Building the Kantorovich potential of five electrons on 11 sites of a square lattice

A finite lattice model has five electrons, at most one per site. The sites are A (1,0), B (2,0), C (2,1), D (3,1), E (0,2), F (1,2), G (2,2), H (3,2), J (1,3), K (2,3), L (2,4):

    A B
      C D
  E F G H
    J K
      L

The screened pair energy 100 exp(−r/2)/r is rounded to w = 61, 35, 18, 15, 9, 7, 7, 3, 3 at squared distances r² = 1, 2, 4, 5, 8, 9, 10, 16, 17. The mean occupations are ρ = A 0.7, B 0.7, C 0.3, D 0.35, E 0.4, F 0.35, G 0.25, H 0.2, J 0.7, K 0.7, L 0.35. A plan is a mixture of configurations (lists of occupied sites) with these means, and V is the least mean repulsion of any plan. No quantum state with these occupations has less.

The pair energies are
   B  C  D  E  F  G  H  J  K  L
A 61 35 15 15 18 15  9  7  7  3
B    61 35  9 15 18 15  7  7  3
C       61 15 35 61 35 15 18  7
D           7 15 35 61  9 15  7
E             61 18  7 35 15  9
F                61 18 61 35 15
G                   61 35 61 18
H                      15 35 15
J                         61 35
K                            61

Given any potential u on the sites, call a configuration's repulsion minus its sum of u its net energy. If c is the lowest of the 462 net energies, averaging gives V ≥ c + Σ u_i ρ_i. Start from the Fermi–Amaldi potential, 4/5 of Σ_{j≠i} w_ij ρ_j, rounded: u = A 70, B 80, C 124, D 81, E 71, F 124, G 134, H 91, J 96, K 100, L 74. The lowest is ACFHL, with c = 190 − 70 − 124 − 124 − 91 − 74 = −293, so V ≥ −293 + 457.15 = 164.15.

If every lowest configuration has at most k electrons in a set S, but ρ(S) > k, raising u on S by δ gains δ(ρ(S) − k), until a fuller configuration ties. Each step scans many sets for an S with a large gain. It lists the configurations that are lowest, then one that ties with them soonest and its present net energy. A site written twice counts double, and is raised by 2δ.
1. S = ABEFJK has ρ = 3.55 but gets 2 from ACFHL. BEFHL has 3 there, at 167 − 80 − 71 − 124 − 91 − 74 = −273, so δ = 20. Now u = (90, 100, 124, 81, 91, 144, 134, 91, 116, 120, 74), c = −333, V ≥ 195.15.
2. S = ABCDJKL has ρ = 3.8 but gets at most 3 from ACFHL, BEFHL. ADFJL has 4 there, at 185 − 90 − 81 − 144 − 116 − 74 = −320, so δ = 13. Now u = (103, 113, 137, 94, 91, 144, 134, 91, 129, 133, 87), c = −372, V ≥ 205.55.
3. S = BCDGHK has ρ = 2.5 but gets at most 2 from ACFHL, ADFJL. ABDFK has 3 there, at 223 − 103 − 113 − 94 − 144 − 133 = −364, so δ = 8. Now u = (103, 121, 145, 102, 91, 144, 142, 99, 129, 141, 87), c = −388, V ≥ 209.55.
4. S = BJ has ρ = 1.4 but gets at most 1 from ABDFK, ABFHK, ACEHK, ACFHL. BCEJK has 2 there, at 243 − 121 − 145 − 91 − 129 − 141 = −384, so δ = 4. Now u = (103, 125, 145, 102, 91, 144, 142, 99, 133, 141, 87), c = −392, V ≥ 211.15.
5. S = AGJK has ρ = 2.35 but gets 2 from ABDFK, ABFHK, BCEJK, BDEJK. ACEJK has 3 there, at 223 − 103 − 145 − 91 − 133 − 141 = −390, so δ = 2. Now u = (105, 125, 145, 102, 91, 144, 144, 99, 135, 143, 87), c = −396, V ≥ 211.85.
6. S = ABJL has ρ = 2.45 but gets 2 from ABDFK, ABFHK, ACEJK, BCEJK, BDEJK. ABGJL has 4 there, at 202 − 105 − 125 − 144 − 135 − 87 = −394, so δ = 2/2 = 1. Now u = (106, 126, 145, 102, 91, 144, 144, 99, 136, 143, 88), c = −398, V ≥ 212.3.
7. S = FJKL has ρ = 2.1 but gets 2 from ABDFK, ABFHK, ABGJL, ACEJK, ACHJL, BCEJK, BDEJK, BEGJL. BDFKL has 3 there, at 208 − 126 − 102 − 144 − 143 − 88 = −395, so δ = 3. Now u = (106, 126, 145, 102, 91, 147, 144, 99, 139, 146, 91), c = −404, V ≥ 212.6.
8. S = FJ has ρ = 1.05 but gets 1 from ABDFK, ABFHK, ABGJL, ACEJK, ACHJL, BCEJK, BDEJK, BDFKL, BEGJL. BDFJL has 2 there, at 202 − 126 − 102 − 147 − 139 − 91 = −403, so δ = 1. Now u = (106, 126, 145, 102, 91, 148, 144, 99, 140, 146, 91), c = −405, V ≥ 212.65.
9. S = CDFGGHJK has ρ = 3.1 but gets 3 from ABDFK, ABFHK, ABGJL, ACEJK, ACHJL, BCEJK, BDEJK, BDFJL, BDFKL, BEGJL, BFHJL. ADGJL has 4 there, at 179 − 106 − 102 − 144 − 140 − 91 = −404, so δ = 1. Now u = (106, 126, 146, 103, 91, 149, 146, 100, 141, 147, 91), c = −408, V ≥ 212.75.

The lowest configurations can now be mixed into ρ, and such a plan attains the bound:
probability | configuration | repulsion | sum of u
0.2 | ABFHK | 61 + 18 + 9 + 7 + 15 + 15 + 7 + 18 + 35 + 35 = 220 | 628
0.2 | ACEJK | 35 + 15 + 7 + 7 + 15 + 15 + 18 + 35 + 15 + 61 = 223 | 631
0.15 | ABGJL | 61 + 15 + 7 + 3 + 18 + 7 + 3 + 35 + 18 + 35 = 202 | 610
0.1 | ADGJL | 15 + 15 + 7 + 3 + 35 + 9 + 7 + 35 + 18 + 35 = 179 | 587
0.1 | BCEJK | 61 + 9 + 7 + 7 + 15 + 15 + 18 + 35 + 15 + 61 = 243 | 651
0.1 | BDEJK | 35 + 9 + 7 + 7 + 7 + 9 + 15 + 35 + 15 + 61 = 200 | 608
0.05 | ABDFK | 61 + 15 + 18 + 7 + 35 + 15 + 7 + 15 + 15 + 35 = 223 | 631
0.05 | BDFJL | 35 + 15 + 7 + 3 + 15 + 9 + 7 + 61 + 15 + 35 = 202 | 610
0.05 | BDFKL | 35 + 15 + 7 + 3 + 15 + 15 + 7 + 35 + 15 + 61 = 208 | 616
Hence V = 0.2·220 + 0.2·223 + 0.15·202 + 0.1·179 + 0.1·243 + 0.1·200 + 0.05·223 + 0.05·202 + 0.05·208 = 212.75, which is 72.79 below the mean field, Σ_{i<j} w_ij ρ_i ρ_j ≈ 285.54. Relative to that 72.79, the gap was 67% initially, 9.9% after step 2, 1.2% after step 5, 0.21% after step 7 and 0.14% after step 8.

Since c doesn't depend on ρ, the same u is a tangent bound for every other density:
charge moved | tangent bound | exact | an optimal plan
0.05 from G to B | 212.75 − 0.05·20 = 211.75 | 211.75 | 0.2 ABGJL + 0.2 ACEJK + 0.15 ABFHK + 0.15 BDEJK + 0.1 ABDFK + 0.05 ACHJL + 0.05 BCEJK + 0.05 BDFJL + 0.05 BDFKL
0.1 from G to H | 212.75 − 0.1·46 = 208.15 | 208.15 | 0.2 ABFHK + 0.2 ACEJK + 0.2 BDEJK + 0.15 ABGJL + 0.1 ACHJL + 0.05 ABDFK + 0.05 BDFJL + 0.05 BDFKL
0.2 from C to G | 212.75 + 0.2·0 = 212.75 | 216.25 | 0.2 ABFHK + 0.15 BEGJL + 0.1 ABGJK + 0.1 ACEJK + 0.1 ADGJL + 0.1 BDEJK + 0.05 ABEGK + 0.05 ABGJL + 0.05 ADFJK + 0.05 ADFKL + 0.05 BDFJK
0.6 from K to C | 212.75 − 0.6·1 = 212.15 | 239.15 | 0.15 ABCJL + 0.15 ACDFL + 0.15 BCEGJ + 0.15 BCEHJ + 0.1 ABCFK + 0.1 ABDGJ + 0.05 ABCFL + 0.05 ACDEJ + 0.05 ACDFJ + 0.05 ACEHJ